Bound states of a tree with ten attractive vertices and two leads

The wires are AC, BE, DF, FG, GI, JK of length 1; EH, IL of length 2; AB, CD, GJ of length 3. Half-infinite leads start at B and K. A continuous ψ has the energy ∫ψ′² + Σαψ(vertex)², with α = −3/2 at C, J and K; α = −1 at A, B, D and I; α = −1/2 at E, F and G; α = 0 at H and L. Count the levels λ = −κ² below the continuum, and bound them.

Bounds on λ and κ are rounded outwards (lower ones down, upper ones up), and for the supersolution κ coth κℓ is rounded down and κ/sinh κℓ up. Percentages and factors come from the printed bounds, and are rounded up.

For given vertex values, named after the vertices, the least energy is approached with ψ linear on the wires and nearly constant on the leads:

A²/3 + B²/3 − C²/6 + D²/3 + E² + 3F²/2 + 11G²/6 + H²/2 + I²/2 − J²/6 − K²/2 + L²/2 − 2AB/3 − 2AC − 2BE − 2CD/3 − 2DF − EH − 2FG − 2GI − 2GJ/3 − IL − 2JK
= (1/2)(H − E)² + (1/2)(E − 2B)² − (5/3)(B + A/5)² + (2/5)(A − 5C/2)² − (8/3)(C + D/8)² + (3/8)(D − 8F/3)² − (7/6)(F + 6G/7)² − (1/2)(K + 2J)² + (11/6)(J − 2G/11)² + (405/154)(G − 154I/405)² + (97/810)(I − 405L/97)² − (154/97)L².

With five negative squares, there are exactly five negative levels.

Cutting every wire at its midpoint lowers all levels, and forcing ψ = 0 at a vertex's neighbours raises the lowest. Either way, each attractive vertex is left at the centre of a star, whose κ solves one equation.

vertex | cut star | pinned star
A, D | κ[tanh(κ/2) + tanh(3κ/2)] = 1, κ ≤ 0.816 | unbound: Σ1/ℓ = 4/3 ≥ 1
B | κ[1 + tanh(κ/2) + tanh(3κ/2)] = 1, κ ≤ 0.524 | unbound: Σ1/ℓ = 4/3 ≥ 1
C, J | κ[tanh(κ/2) + tanh(3κ/2)] = 3/2, κ ≤ 1.065 | κ[coth(κ) + coth(3κ)] = 3/2, κ ≥ 0.363
E | κ[tanh(κ/2) + tanh(κ)] = 1/2, κ ≤ 0.602 | unbound: Σ1/ℓ = 3/2 ≥ 1/2
F | κ[2 tanh(κ/2)] = 1/2, κ ≤ 0.723 | unbound: Σ1/ℓ = 2 ≥ 1/2
G | κ[2 tanh(κ/2) + tanh(3κ/2)] = 1/2, κ ≤ 0.469 | unbound: Σ1/ℓ = 7/3 ≥ 1/2
I | κ[tanh(κ/2) + tanh(κ)] = 1, κ ≤ 0.888 | unbound: Σ1/ℓ = 3/2 ≥ 1
K | κ[1 + tanh(κ/2)] = 3/2, κ ≤ 1.021 | κ[1 + coth(κ)] = 3/2, κ ≥ 0.437

So −1.14 ≤ λ₁ ≤ −0.190.

For given vertex values, the least energy plus κ²∫ψ² is a quadratic form. Its matrix Q has the diagonal α + κ×(leads) + Σκ coth κℓ and the off-diagonals −κ/sinh κℓ. At κ = 1.03, (κ coth κℓ, κ/sinh κℓ) is (1.330, 0.843) for ℓ = 1; (1.064, 0.267) for ℓ = 2; (1.034, 0.094) for ℓ = 3. Rounded down and applied to (2, 1, 3, 2, 1, 2, 2, 1, 2, 20, 20, 1), Q gives

A: 1.364×2 − 0.094×1 − 0.843×3 = 0.105
B: 2.394×1 − 0.094×2 − 0.843×1 = 1.363
C: 0.864×3 − 0.843×2 − 0.094×2 = 0.718
D: 1.364×2 − 0.094×3 − 0.843×2 = 0.76
E: 1.894×1 − 0.843×1 − 0.267×1 = 0.784
F: 2.160×2 − 0.843×(2 + 2) = 0.948
G: 3.194×2 − 0.843×(2 + 2) − 0.094×20 = 1.136
H: 1.064×1 − 0.267×1 = 0.797
I: 1.394×2 − 0.843×2 − 0.267×1 = 0.835
J: 0.864×20 − 0.094×2 − 0.843×20 = 0.232
K: 0.860×20 − 0.843×20 = 0.34
L: 1.064×1 − 0.267×2 = 0.53

Such a positive vector with no negative row (a supersolution) makes Q positive semidefinite, so λ₁ ≥ −1.0609. In general Q has one negative pivot for each level below −κ². Take the pivots from A to L.

At κ = 1.021 they are 1.35, 2.37, 0.321, 1.32, 1.58, 1.61, 2.73, 1.01, 1.12, 0.847, 0.0028, 0.973, and at 1.02 the negative one is K's −0.00097, so −1.0425 ≤ λ₁ ≤ −1.0404.
At κ = 0.908 they are 1.18, 2.07, 0.023, 0.542, 1.21, 0.523, 1.47, 0.857, 0.692, 0.659, −0.492, 0.826, and at 0.907 the negative ones are G's −2.4 and K's −0.46, so −0.8245 ≤ λ₂ ≤ −0.8226.
At κ = 0.644 they are 0.806, 1.41, −0.811, 0.851, 0.789, 0.742, 1.26, 0.562, 0.194, 0.175, −4.70, 0.015, and at 0.643 the negative ones are C's −0.81, K's −4.9 and L's −0.0055, so −0.4148 ≤ λ₃ ≤ −0.4134.
At κ = 0.456 they are 0.588, 0.939, −1.68, 0.624, 0.304, 0.111, −6.24, 0.064, 0.308, 0.029, −32.3, 0.013, and at 0.455 the negative ones are C's −1.7, G's −6.6, J's −0.0036 and L's −0.17, so −0.20794 ≤ λ₄ ≤ −0.20702.
At κ = 0.311 they are 0.457, 0.585, −2.83, 0.487, −0.196, −0.185, 7.22, 2.09, 0.393, −0.070, 13.8, 0.0016, and at 0.31 the negative ones are C's −2.8, E's −0.20, F's −0.19, J's −0.071 and L's −0.0022, so −0.09673 ≤ λ₅ ≤ −0.09610.

Against those upper bounds, κ² of the deepest cut stars overstates the binding energies by at most 9.1%, 38%, a factor of 2.6, a factor of 3.9 and a factor of 7.0, and the supersolution, with κ set just above the numerical ground state's, overstates the first by at most 2.0%.